The lowest band of a two-dimensional electron in a reversing magnetic field

H = −∂²/∂x² + (−i∂/∂y − A(x))² acts in the continuum plane. The field B = A′ is −2 for x < 0, −0.5 for 0 < x < 1 and 1 for x > 1, and A(0) = 0. Enclose E, the bottom of the spectrum.

Bounds are rounded outwards (lower ones down, upper ones up), and the least values of G and the parabolas' minima are rounded down. Gaps come from the printed numbers.

Here A = −2x, −½x and x − 1.5 in turn. For ψ = e^(iky)f(x), the potential for f is (A − k)², with lowest level E(k). The commutator of the two velocities gives H ≥ −B ≥ −1. Dropping the field altogether gives 0.

From above, take f = 21 + 8x − 4x² on −1.5 < x < 3.5, and 0 elsewhere.
x | ∫f² | ∫f′² | ∫Af² | ∫A²f²
−1.5 to 0 | 1359/5 | 312 | 4563/20 | 10287/35
0 to 1 | 8423/15 | 64/3 | −8891/60 | 21191/420
1 to 3.5 | 2500/3 | 1000/3 | 1875/8 | 16875/56
The best k is ⟨A⟩ ≈ 0.1886, with energy 0.4000 + 0.3874 − 0.0356, so E ≤ 0.752.

At k = 0.1, for any continuous F, expanding ∫(f′ + Ff)² ≥ 0 bounds E(k) by the least of G = F′ − F² + (A − 0.1)².
x | F | G | least
below −0.5 | −0.54 + 1.6x | 1.3184 + 2.128x + 1.44x² | 0.532
−0.5 to −0.25 | −0.58 + 1.52x | 1.1936 + 2.1632x + 1.6896x² | 0.534
−0.25 to 0 | −0.63 + 1.32x | 0.9331 + 2.0632x + 2.2576x² | 0.558
0 to 0.25 | −0.63 + 0.92x | 0.5331 + 1.2592x − 0.5964x² | 0.533
0.25 to 0.5 | −0.56 + 0.64x | 0.3364 + 0.8168x − 0.1596x² | 0.530
0.5 to 0.75 | −0.48 + 0.48x | 0.2596 + 0.5608x + 0.0196x² | 0.544
0.75 to 1 | −0.36 + 0.32x | 0.2004 + 0.3304x + 0.1476x² | 0.531
1 to 1.25 | −0.48 + 0.44x | 2.7696 − 2.7776x + 0.8064x² | 0.557
1.25 to 1.5 | −0.68 + 0.6x | 2.6976 − 2.384x + 0.64x² | 0.561
1.5 to 1.75 | −0.8 + 0.68x | 2.6 − 2.112x + 0.5376x² | 0.550
1.75 to 2 | −0.87 + 0.72x | 2.5231 − 1.9472x + 0.4816x² | 0.555
2 to 2.25 | −0.87 + 0.72x | 2.5231 − 1.9472x + 0.4816x² | 0.554
2.25 to 2.5 | −0.78 + 0.68x | 2.6316 − 2.1392x + 0.5376x² | 0.540
above 2.5 | −1.33 + 0.9x | 1.6911 − 0.806x + 0.19x² | 0.863
So E(0.1) ≥ 0.530, against an uncertified estimate of 0.640.

Outside −4.5 ≤ k ≤ 4, |A − k| ≥ 4 for 0 ≤ x ≤ 1. Any zero of A − k then has 2.5 magnetic lengths of uniform field on each side. Cut out with Neumann ends, that oscillator starts above 0.98|B|, and the potential is higher everywhere else, so E(k) ≥ 0.98. In between, E(k) − k² is a minimum of functions linear in k, so it's concave and lies above its chords. Fine step potentials bound E(k) at each node:
k | E(k) ≥ | parabola below E back to the last node (rounded) | its minimum
−4.5 | 19.372 | – | –
−1 | 1.551 | k² + 0.4083k + 0.9593 | 1.551 at −1
0 | 0.644 | k² + 0.0930k + 0.6440 | 0.641 at −0.05
0.1 | 0.639 | k² − 0.1500k + 0.6440 | 0.638 at 0.08
0.4 | 0.697 | k² − 0.3067k + 0.6597 | 0.636 at 0.15
1 | 0.930 | k² − 1.0117k + 0.9417 | 0.685 at 0.51
1.7 | 0.997 | k² − 2.6043k + 2.5343 | 0.838 at 1.30
2.5 | 0.999 | k² − 4.19750k + 5.24275 | 0.837 at 2.10
3.2 | 0.999 | k² − 5.7000k + 8.9990 | 0.876 at 2.85
4 | 0.999 | k² − 7.2000k + 13.7990 | 0.839 at 3.60
The weakest stretch, 0.1 to 0.4, gives E ≥ 0.636.

Finite elements at k = 0.084 give E ≤ 0.639780. Adding nodes where the bound is weakest, with each E(k) bounded to five places:
nodes | weakest k | lower | gap/max abs(B) | seconds
2 | 0.83 | −9.1 | 4.9 | 0.8
4 | −0.07 | −0.23 | 0.43 | 1
7 | 0.36 | 0.51 | 0.065 | 2
11 | 0.07 | 0.63913 | 3.3e-4 | 3
13 | 0.09 | 0.639712 | 3.4e-5 | 3
With 13 nodes, the parabolas stay above the unrounded upper bound outside [0.07, 0.1], so any minimizing k lies there.

At k = 0.084, ⟨x⟩ ≈ 1.05, ⟨(A − k)²⟩ ≈ 0.271 and E″ ≈ 1.3, and the regions hold 0.1101, 0.3683 and 0.5216 of the state (uncertified). The band dips at least 0.360 below the bulk Landau level 1.